Order of two Bloch levels at X in a rectangular lattice with plane group p2mm

A particle in the infinite continuum has H = −∇² + V, with

V = 0.4 C₁ − 0.5 C₂
C₁ = cos x
C₂ = cos x cos y

The coordinates are the phases bᵢ·r of the cell's reciprocal basis, so ∇² = ∂x² + 1.5∂y², with energies in units of ħ²b₁²/2m. Reciprocal vectors G = (h, j) have integer entries, and |G|² = h² + 1.5j².

At Bloch vector k = (1/2, 0), sector A is even under (x, y) → (−x, y) and (x, −y). Sector B is odd under (−x, y) and (−x, −y). Bound their lowest levels, E_A and E_B, and Δ = E_B − E_A.

Bounds are rounded outwards (lower ones down, upper ones up). Percentages and bounds on Δ come from the printed numbers.

Term by term, V ≥ v = −(0.4×1 + 0.5×1) = −0.9.

Sector A has symmetrized waves of kinetic energy 0.25, 1.75, 2.25, …, of which six are needed.

function | kinetic energy t | mean square
f₁ = cos(x/2) | 0.25 | 1/2
f₂ = cos(x/2) cos y | 1.75 | 1/4
f₃ = cos(3x/2) | 2.25 | 1/2
f₄ = cos(3x/2) cos y | 3.75 | 1/4
f₅ = cos(x/2) cos 2y | 6.25 | 1/4
f₆ = cos(3x/2) cos 2y | 8.25 | 1/4

C₁f₁ = (1/2) f₁ + (1/2) f₃
C₂f₁ = (1/2) f₂ + (1/2) f₄
Vf₁ = 0.2 f₁ − 0.25 f₂ + 0.2 f₃ − 0.25 f₄
C₁f₂ = (1/2) f₂ + (1/2) f₄
C₂f₂ = (1/4) f₁ + (1/4) f₃ + (1/4) f₅ + (1/4) f₆
Vf₂ = −0.125 f₁ + 0.2 f₂ − 0.125 f₃ + 0.2 f₄ − 0.125 f₅ − 0.125 f₆

So f₁ has energy θ = 0.25 + 0.2 = 0.45, and squared couplings (after normalization) w₂ = 0.25²/2 = 0.03125, w₃ = 0.2² = 0.04 and w₄ = 0.25²/2 = 0.03125. Orthogonal to f₁ and f₂, H ≥ t + v ≥ 2.25 − 0.9 = 1.35. So E = 0.385 is a lower bound if the Schur complement of H − E on f₁ and f₂ is nonnegative. Each other function lowers that by at most the product of its couplings over t + v − E, which leaves 1/2 × [[a, b], [b, c]], with
a = 0.065 − 0.04/0.965 − 0.03125/2.465 ≥ 0.0108
c = 0.7825 − 0.015625/0.965 − 0.02/2.465 − 0.0078125/4.965 − 0.0078125/6.965 ≥ 0.7554
|b| = |−0.125 + 0.025/0.965 + 0.025/2.465| ≤ 0.089
As a > 0 and ac ≥ b², E_A ≥ 0.385. From above, f₁ + u f₂ has energy (0.45 − 0.25 u + 0.975 u²)/(1 + 0.5 u²), and u = 0.16 gives E_A ≤ 0.430.

Sector B starts at t = 0.25, 1.75, 2.25, …, of which six are needed.

function | t | mean square
g₁ = sin(x/2) | 0.25 | 1/2
g₂ = sin(x/2) cos y | 1.75 | 1/4
g₃ = sin(3x/2) | 2.25 | 1/2
g₄ = sin(3x/2) cos y | 3.75 | 1/4
g₅ = sin(x/2) cos 2y | 6.25 | 1/4
g₆ = sin(3x/2) cos 2y | 8.25 | 1/4

C₁g₁ = −(1/2) g₁ + (1/2) g₃
C₂g₁ = −(1/2) g₂ + (1/2) g₄
Vg₁ = −0.2 g₁ + 0.25 g₂ + 0.2 g₃ − 0.25 g₄
C₁g₂ = −(1/2) g₂ + (1/2) g₄
C₂g₂ = −(1/4) g₁ + (1/4) g₃ − (1/4) g₅ + (1/4) g₆
Vg₂ = 0.125 g₁ − 0.2 g₂ − 0.125 g₃ + 0.2 g₄ + 0.125 g₅ − 0.125 g₆

Here θ = 0.25 − 0.2 = 0.05, and w₂ = 0.25²/2 = 0.03125, w₃ = 0.2² = 0.04 and w₄ = 0.25²/2 = 0.03125. Keeping g₁ and g₂, with E = −0.0203 below 2.25 − 0.9:
a = 0.0703 − 0.04/1.3703 − 0.03125/2.8703 ≥ 0.03022
c = 0.78515 − 0.015625/1.3703 − 0.02/2.8703 − 0.0078125/5.3703 − 0.0078125/7.3703 ≥ 0.76426
|b| = |0.125 + 0.025/1.3703 + 0.025/2.8703| ≤ 0.15196
As a > 0 and ac ≥ b², E_B ≥ −0.0203. From above, g₁ + u g₂ has energy (0.05 + 0.25 u + 0.775 u²)/(1 + 0.5 u²), and u = −0.16 gives E_B ≤ 0.0295.

So far −0.4503 ≤ Δ ≤ −0.3555, which already puts B lower. Now let P project on a sector's n functions of least kinetic energy, listed above or not. Ritz's upper bound ignores the rest. Schur's lower bound keeps the couplings to them, but lowers V to −0.9 among them. Aronszajn's lowers W = V + 0.9 ≥ 0 to WP(PWP)⁻¹PW, and also bounds the second level, which Temple's inequality needs.

sector | n | Ritz (upper) | Schur | Aronszajn | Temple | (upper − best lower)/splitting | time
A | 1 | 0.45 | 0.33 | 0.34 | 0.23 | 27% | 3 ms
A | 3 | 0.4120 | 0.4018 | 0.4021 | 0.3943 | 2.4% | 3 ms
A | 7 | 0.404438 | 0.404416 | 0.404416 | 0.404326 | 0.0054% | 3 ms
A | 16 | 0.40441928 | 0.40441927 | 0.40441927 | 0.40441926 | 2.5×10⁻⁶% | 3 ms
B | 1 | 0.050 | −0.026 | −0.019 | −0.069 | 17% | 2 ms
B | 3 | 0.008 | −0.007 | −0.006 | −0.020 | 3.4% | 3 ms
B | 7 | −0.003079 | −0.003126 | −0.003125 | −0.003315 | 0.011% | 3 ms
B | 16 | −0.00312122 | −0.00312123 | −0.00312123 | −0.00312123 | 2.5×10⁻⁶% | 3 ms

Hence −0.40754051 ≤ Δ ≤ −0.40754049, and B is lower. Among all the levels at this k (uncertified), E_A is band 2 and E_B is band 1.

First-order perturbation theory gives Δ = −0.4. Second order gives 0.45 − 0.03125/1.5 − 0.04/2 − 0.03125/3.5 ≈ 0.40024 for A, which is provably too low, by about 1.0% of |Δ|. For B it gives 0.05 − 0.03125/1.5 − 0.04/2 − 0.03125/3.5 ≈ 0.00024, which is provably too high, by about 0.82% of |Δ|.

Against E_B ≈ −0.00312122, at n = 7 the Ritz value, −0.00307919, is 0.00004203 too high and the Schur bound, −0.00312559, is 0.00000437 too low. The omitted part of the state has mean kinetic energy 8.6 and mean potential −0.12 (uncertified), where the bound assumes −0.9. Giving every omitted function the least of their kinetic energies, 8.25, makes the Schur bound −0.00312808, which multiplies its error by 1.6.